Shooting with a truncated series for a quadratic-plus-sextic potential in three dimensions

(a) A particle in three dimensions has H = −∇² + V with V = r⁶/5 + 2r² (ħ²/2m = 1). E₀ is its lowest energy with angular momentum ℓ = 1. Enclose E₀ with a few terms of a Taylor series.
(b) As in (a), with V = r⁶/5 + 4r².

(a) Writing ψ = rYf(r), with Y a spherical harmonic, makes f a radial function in 5 dimensions, with ∇²f = f″ + 4f′/r and weight r⁴.

Solve (H − E)Pφ = 0 by a series P = Σcₙrⁿ with c₀ = 1, and cut it off, leaving (H − E)Pφ = Rφ. If P > 0 and R ≥ 0, Barta's inequality gives E₀ ≥ E. If R ≤ 0 up to a first zero of P, then Pφ cut off there is a trial state, and E₀ ≤ E.

With E = 8 and φ = e^(−5r²/4), n(n + 3)cₙ = (5n − 11/2)cₙ₋₂ − (17/4)cₙ₋₄ + (1/5)cₙ₋₈. So c₂ = (9/2)/10 = 9/20 and c₄ = (261/40 − 17/4)/28 = 13/160. Stopping there,
  P = 13r⁴/160 + 9r²/20 + 1 > 0
  R = 13r¹⁰/800 + 9r⁸/100 − 93r⁶/640 + 5r⁴/64 = (8649/128000)r⁴(r² − 100/93)² + 13r¹⁰/800 + 2871r⁸/128000 ≥ 0
so E₀ ≥ 8.

With E = 43/5 and φ = e^(−r²/2), n(n + 3)cₙ = (2n − 38/5)cₙ₋₂ + cₙ₋₄ + (1/5)cₙ₋₈. So c₂ = (−18/5)/10 = −9/25 and c₄ = (−18/125 + 1)/28 = 107/3500. Stopping there,
  P(5/2) = 1 − 9/4 + 535/448 < 0
  −R = −107r¹⁰/17500 + 9r⁸/125 − 807r⁶/3500 + 1973r⁴/8750 = r⁴(r² − 9/4)²(1557/35000 − 107r²/17500) + 159r⁶/280000 + 31r⁴/112000 ≥ 0 up to r = 5/2
so E₀ ≤ 43/5 = 8.6.

So 8.00 ≤ E₀ ≤ 8.60, a gap of 7.1% of the height above the bottom of the well. Numerically (uncertified) E₀ ≈ 8.408. On the same scale the lower bound misses it by 4.9%, and the upper by 2.3%.

(b) With E = 52/5 and φ = e^(−3r²/2), n(n + 3)cₙ = (6n − 37/5)cₙ₋₂ − 5cₙ₋₄ + (1/5)cₙ₋₈. So c₂ = (23/5)/10 = 23/50 and c₄ = (1909/250 − 5)/28 = 659/7000. Stopping there,
  P = 659r⁴/7000 + 23r²/50 + 1 > 0
  R = 659r¹⁰/35000 + 23r⁸/250 − 379r⁶/1400 + 13737r⁴/35000 = r⁴(r² − 3/2)²(659r²/35000 + 5197/35000) + 18533r⁶/140000 + 327r⁴/5600 ≥ 0
so E₀ ≥ 52/5 = 10.4.

With E = 109/10 and φ = e^(−r²), n(n + 3)cₙ = (4n − 89/10)cₙ₋₂ + (1/5)cₙ₋₈. So c₂ = (−9/10)/10 = −9/100 and c₄ = (−639/1000)/28 = −639/28000. Stopping there,
  P(3) = 1 − 81/100 − 51759/28000 < 0
  −R = 639r¹⁰/140000 + 9r⁸/500 − r⁶/5 + 96489r⁴/280000 = (639/140000)r⁶(r² − 3)² + (3177/70000)r⁴(r² − 8/3)² + 137r⁶/140000 + 6121r⁴/280000 ≥ 0 up to r = 3
so E₀ ≤ 109/10 = 10.9.

So 10.40 ≤ E₀ ≤ 10.90, a gap of 4.7% of the height above the bottom of the well. Numerically (uncertified) E₀ ≈ 10.707. On the same scale the lower bound misses it by 2.9%, and the upper by 1.8%.